Casimir inequalities for the spin-(½, 2) Heisenberg sawtooth chain

Each cell n ∈ ℤ has spins aₙ and bₙ of lengths ½ and 2 (ħ = 1), and

H = Σₙ [−2 (aₙ·bₙ + bₙ·aₙ₊₁) + aₙ·aₙ₊₁].

Bound the ground-state energy per cell, e, in exact rationals by adding angular momenta.

Averaged over n, let x = ⟨aₙ·bₙ + bₙ·aₙ₊₁⟩/2 and y = ⟨aₙ·aₙ₊₁⟩, so that e = −4x + y. A block here is two groups of spins, with one coupling inside each and one between them. The pairs in a group of total length A add up to [A(A + 1) − Σs(s + 1)]/2, and groups of lengths A ≥ B have a scalar product in [−B(A + 1), AB]. A block's lowest level, averaged over its images under the lattice's symmetries, is a linear inequality on the means, and a linear program combines these.

Single bonds give x ≤ 1 and y ≥ −3/4, so e ≥ −4 − 3/4 = −19/4 = −4.75.

Blocks of three spins:
- With a₁ + a₂ of length 0 or 1, −b₁·(a₁ + a₂) + 2 a₁·a₂ is at least 0 − 3/2 = −3/2 or −2 + 1/2 = −3/2, so −x + y ≥ −3/4 (the last optimum had −7/4).
Then e = −3x + (−x + y) ≥ −3 − 3/4 = −15/4 = −3.75. An optimal point is x = 1, y = 1/4.

From above, take products of blocks in which two groups at full length are coupled to their least total spin. The projection theorem gives the moments, and a bond between blocks has their product. Periods of 1, 2, 3 and 4 cells were searched.
- Single spins, repeated every cell: point a₁, b₁ up. Then x = 1 and y = 1/4, so e ≤ −15/4 = −3.75.

The bounds meet: e = −15/4 exactly, and the last trial state is a ground state. Every ground state has x = 1 and −x + y = −3/4.

With coupling J on the y bonds, e = −4x + Jy. Other blocks then matter too:
- a₂·(a₁ + a₃) ≥ −½×(1 + 1), so y ≥ −1/2.

J | optimal x, y | e ≥
0 to 4 | 1, 1/4 | −4 + (1/4)J
4 to 8 | 1/4, −1/2 | −1 − (1/2)J

The trial state that gave −15/4 now has energy −4 + (1/4)J, so it is a ground state for 0 ≤ J ≤ 4.